Rydberg blockade on a 17-site patch of the kagome lattice, at detuning Δ = 1.5

17 atoms sit on a triangular grid of spacing 1 (dots are empty):
 .   1   .   .   .
   .   2   .   .
 3   4   5   6   .
   7   .   8   .
 9  10  11  12  13
   .  14   .  15
 .   .   .  16  17
A radius of 1.9 blockades 43 pairs. No such pair may be doubly excited. In units of half the Rabi frequency, H = −Σ σˣᵢ − Δk on the allowed configurations, where k counts excited atoms and Δ = 1.5. Bound the lowest energy E₀.

Bounds, including those on Hψ/ψ, ⟨k⟩ and the cliques' levels, are rounded outwards (lower ones down, upper ones up). Widths come from the printed bounds.

Keeping the blockade only inside the cliques {1,2,4}, {3,7,9}, {5,6}, {8,12,13}, {10,11,14}, {15,16,17} enlarges the space, which can only lower the energy. Each clique is then a superatom whose drive grows as √size, with lowest level −(1.5 + √(2.25 + 4×3))/2 > −2.638 and −(1.5 + √(2.25 + 4×2))/2 > −2.351, so E₀ ≥ −5×2.638 − 2.351 = −15.541.

Off-diagonal elements are ≤ 0, so E₀ ≥ min Hψ/ψ for any ψ > 0 (Barta). The N(k) configurations with k excitations leave at most F(k) atoms free to be excited. Take ψ = 0.91ᵏ. Then Hψ/ψ (last column) is lowest for an excited set that leaves the most free:
k | N | such a set | its free atoms | F | −k/0.91 − 1.5k − 0.91F ≥
0 | 1 | {} | {1…17} | 17 | −15.47
1 | 17 | {1} | {3,5…17} | 14 | −15.34
2 | 93 | {1,3} | {5,6,8,10…17} | 11 | −15.21
3 | 200 | {1,3,5} | {10,12…17} | 7 | −14.17
4 | 172 | {1,3,5,10} | {12,13,15,16,17} | 5 | −14.95
5 | 57 | {1,3,6,13,16} | {10,11} | 2 | −14.82
6 | 6 | {1,3,5,10,12,17} | {} | 0 | −15.6
So this ψ gives E₀ ≥ −15.60. From above, ψ = 1.4ᵏ weights the rows by N×1.96ᵏ ≈ 1, 33.3, 357, 1506, 2538, 1649, 340. The unrounded weights give ⟨k⟩ ≥ 4.000, so E₀ ≤ −(1.5 + 2/1.4)⟨k⟩ ≤ −11.71.

Now let ψ be any function of k. Barta gives E₀ ≥ −14.83 if every ratio r(k) = ψ(k+1)/ψ(k) has F(k)r(k) ≤ 14.83 − 1.5k − k/r(k−1). Rounding each down:
  r(0) = 14.83/17 → 0.872
  r(1) = (14.83 − 1.5 − 1/0.872)/14 → 0.87
  r(2) = (14.83 − 3 − 2/0.87)/11 → 0.866
  r(3) = (14.83 − 4.5 − 3/0.866)/7 → 0.98
  r(4) = (14.83 − 6 − 4/0.98)/5 → 0.949
  r(5) = (14.83 − 7.5 − 5/0.949)/2 → 1.03
and finally 14.83 − 9 − 6/1.03 ≈ 0.0048 ≥ 0. This is a tridiagonal eigenproblem with squared off-diagonals (k+1)F(k) = 17, 28, 33, 28, 25, 12. Rayleigh's upper bound replaces F(k) by its mean (k+1)N(k+1)/N(k), giving 17, 2²×93/17 ≈ 21.9, 3²×200/93 ≈ 19.4, 4²×172/200 ≈ 13.8, 5²×57/172 ≈ 8.28, 6²×6/57 ≈ 3.79.

Barta's and Rayleigh's bounds, each optimized separately, with parameters counted after symmetry and widths relative to the 3.8038 that driving provably gains below −9:
  ψ(k), from the two tridiagonal eigenvalues (6 parameters): [−14.8265, −11.8715], 78%
  a factor per excited atom (17 parameters): [−15.0979, −12.7192], 63%
  × a function of k (22 parameters): [−14.1782, −12.7263], 38%
  × a factor per free atom (38 parameters, 0.2 s): [−13.1807, −12.7916], 10%
  × pair factors at distance 2 in the blockade graph (93 parameters, 1 s): [−12.9087, −12.8004], 2.8%
  eigenvector (all 546 configurations): [−12.8039, −12.8038]

Eigenvectors also give E₀ ≥ −11.7369 at Δ = 1.25 and −13.9437 at 1.75. By concavity in Δ, the ground state's ⟨k⟩ lies between 4(12.8038 − 11.7369) = 4.2676 and 4(13.9437 − 12.8038) = 4.5596.